Testing the harmonic approximation for a quadratic-plus-sextic potential in three dimensions

(a) A particle in three dimensions has H = −∇² + V with V = r⁶/2 + r²/2 (ħ²/2m = 1). E₀ is its lowest energy. Let C be the estimate of E₀ from the harmonic approximation at the minimum of V. Prove or refute the claim E₀ ≥ C.
(b) As in (a), with V = r⁶/2 + 2r².
(c) As in (a), with V = r⁶/2 + 9r².

Bounds are rounded outwards (lower ones down, upper ones up), and in the proof C is rounded towards E₀. Gaps and percentages come from the rounded numbers as printed.

(a) The ground state has no node, so work among radial states. Here ∇²ψ = ψ″ + 2ψ′/r, with weight r².

V is least at r = 0, where V ≈ (1/2)r², a 3-dimensional oscillator. So C = 3√(1/2) = 3√2/2 < 2.122.

For real W(r), integrating ‖ψ′ + Wψ‖² by parts gives H = A†A + U, with A = d/dr + W and U = V + div W − W², where div W = W′ + 2W/r (it is enough to treat ψ that vanish near r = 0). As A†A ≥ 0, E₀ ≥ inf U, and a number lies under U if the difference can be written with no negative term. With W = ar, U = r⁶/2 + (1/2 − a²)r² + 3a, and inf U is largest near a = 1.45. For W = 3r/2,
  div W = 9/2 and W² = 9r²/4
  U = r⁶/2 − 7r²/4 + 9/2
  U − 16/5 = r⁶/2 − 7r²/4 + 13/10 = (1/2)r²(r² − 1)² + (r² − 9/8)² + 11/320 ≥ 0
so E₀ ≥ 16/5 = 3.2. That exceeds C, so the claim is true here.

Upper bound. The mean energy of any trial state is at least E₀. The state ψ = e^(−ar²/2) has ⟨rⁿ⁺²⟩/⟨rⁿ⟩ = (n + 3)/(2a), and kinetic energy 3a/2. So ⟨H⟩ = 3a/2 + 105/(16a³) + 3/(4a), which has a minimum near a = 1.97, and a = 2 gives E₀ ≤ 3 + 105/128 + 3/8 = 537/128 < 4.196.

A more flexible state does better. Take ψ = (1 + 4r²/3)φ with φ = e^(−3r²/2), so that ψ′/φ = −4r³ − r/3. Averaging over the normalized φ², ⟨rⁿ⁺²⟩/⟨rⁿ⟩ = (n + 3)/6, so ⟨r²⟩ = 1/2, ⟨r⁴⟩ = 5/12, ⟨r⁶⟩ = 35/72, ⟨r⁸⟩ = 35/48 and ⟨r¹⁰⟩ = 385/288. Then
  norm = ⟨16r⁴/9 + 8r²/3 + 1⟩ = 20/27 + 4/3 + 1 = 83/27
  kinetic = ⟨16r⁶ + 8r⁴/3 + r²/9⟩ = 70/9 + 10/9 + 1/18 = 161/18
  potential = ⟨8r¹⁰/9 + 4r⁸/3 + 25r⁶/18 + 4r⁴/3 + r²/2⟩ = 385/324 + 35/36 + 875/1296 + 5/9 + 1/4 = 1573/432
and E₀ ≤ (161/18 + 1573/432)/(83/27) = 5437/1328 < 4.095.

So 3.200 ≤ E₀ ≤ 4.095, a gap of 22% of the zero-point energy. Numerically (uncertified) E₀ ≈ 4.0654. On the same scale the lower bound misses it by 21%, and the upper bounds 4.196 and 4.095 by 3.2% and 0.73%. C ≈ 2.1213 lies below the numerical E₀ by 48% of that scale.

(b) V is least at r = 0, where V ≈ 2r², a 3-dimensional oscillator. So C = 3√2 < 4.243.

With W = ar, U = r⁶/2 + (2 − a²)r² + 3a, and inf U is largest near a = 1.76. For W = 5r/3,
  div W = 5 and W² = 25r²/9
  U = r⁶/2 − 7r²/9 + 5
  U − 37/8 = r⁶/2 − 7r²/9 + 3/8 = (1/2)r²(r² − 2/3)² + (2/3)(r² − 3/4)² ≥ 0
so E₀ ≥ 37/8 = 4.625. That exceeds C, so the claim is true here.

Upper bound. The state ψ = e^(−ar²/2) has ⟨rⁿ⁺²⟩/⟨rⁿ⟩ = (n + 3)/(2a), and kinetic energy 3a/2. So ⟨H⟩ = 3a/2 + 105/(16a³) + 3/a, which has a minimum near a = 2.18, and a = 7/3 gives E₀ ≤ 7/2 + 405/784 + 9/7 = 4157/784 < 5.303.

A more flexible state does better. Take ψ = (1 + 4r²/5)φ with φ = e^(−3r²/2), so that ψ′/φ = −12r³/5 − 7r/5. Averaging over the normalized φ², ⟨rⁿ⁺²⟩/⟨rⁿ⟩ = (n + 3)/6, so ⟨r²⟩ = 1/2, ⟨r⁴⟩ = 5/12, ⟨r⁶⟩ = 35/72, ⟨r⁸⟩ = 35/48 and ⟨r¹⁰⟩ = 385/288. Then
  norm = ⟨16r⁴/25 + 8r²/5 + 1⟩ = 4/15 + 4/5 + 1 = 31/15
  kinetic = ⟨144r⁶/25 + 168r⁴/25 + 49r²/25⟩ = 14/5 + 14/5 + 49/50 = 329/50
  potential = ⟨8r¹⁰/25 + 4r⁸/5 + 89r⁶/50 + 16r⁴/5 + 2r²⟩ = 77/180 + 7/12 + 623/720 + 4/3 + 1 = 3031/720
and E₀ ≤ (329/50 + 3031/720)/(31/15) = 1253/240 < 5.221.

So 4.625 ≤ E₀ ≤ 5.221, a gap of 11% of the zero-point energy. Numerically (uncertified) E₀ ≈ 5.2100. On the same scale the lower bound misses it by 11%, and the upper bounds 5.303 and 5.221 by 1.8% and 0.21%. C ≈ 4.2426 lies below the numerical E₀ by 19% of that scale.

(c) V is least at r = 0, where V ≈ 9r², a 3-dimensional oscillator. So C = 3·3 = 9.

With W = ar, U = r⁶/2 + (9 − a²)r² + 3a, and inf U is largest near a = 3.06. For W = 31r/10,
  div W = 93/10 and W² = 961r²/100
  U = r⁶/2 − 61r²/100 + 93/10
  U − 271/30 = r⁶/2 − 61r²/100 + 4/15 = (1/2)r²(r² − 3/5)² + (3/5)(r² − 2/3)² + r²/100 ≥ 0
so E₀ ≥ 271/30 > 9.0333. That exceeds C, so the claim is true here.

Upper bound. The state ψ = e^(−ar²/2) has ⟨rⁿ⁺²⟩/⟨rⁿ⟩ = (n + 3)/(2a), and kinetic energy 3a/2. So ⟨H⟩ = 3a/2 + 105/(16a³) + 27/(2a), which has a minimum near a = 3.21, and a = 13/4 gives E₀ ≤ 39/8 + 420/2197 + 54/13 < 9.2201.

A more flexible state does better. Take ψ = (1 − 7r²/32)φ with φ = e^(−21r²/16), so that ψ′/φ = 147r³/256 − 49r/16. Averaging over the normalized φ², ⟨rⁿ⁺²⟩/⟨rⁿ⟩ = 4(n + 3)/21, so ⟨r²⟩ = 4/7, ⟨r⁴⟩ = 80/147, ⟨r⁶⟩ = 320/441, ⟨r⁸⟩ = 1280/1029 and ⟨r¹⁰⟩ = 56320/21609. Then
  norm = ⟨49r⁴/1024 − 7r²/16 + 1⟩ = 5/192 − 1/4 + 1 = 149/192
  kinetic = ⟨21609r⁶/65536 − 7203r⁴/2048 + 2401r²/256⟩ = 245/1024 − 245/128 + 343/64 = 3773/1024
  potential = ⟨49r¹⁰/2048 − 7r⁸/32 + 953r⁶/1024 − 63r⁴/16 + 9r²⟩ = 55/882 − 40/147 + 4765/7056 − 15/7 + 36/7 = 2717/784
and E₀ ≤ (3773/1024 + 2717/784)/(149/192) < 9.2136.

So 9.0333 ≤ E₀ ≤ 9.2136, a gap of 2.0% of the zero-point energy. Numerically (uncertified) E₀ ≈ 9.21258. On the same scale the lower bound misses it by 1.9%, and the upper bounds 9.2201 and 9.2136 by 0.082% and 0.011%. C = 9 lies below the numerical E₀ by 2.3% of that scale.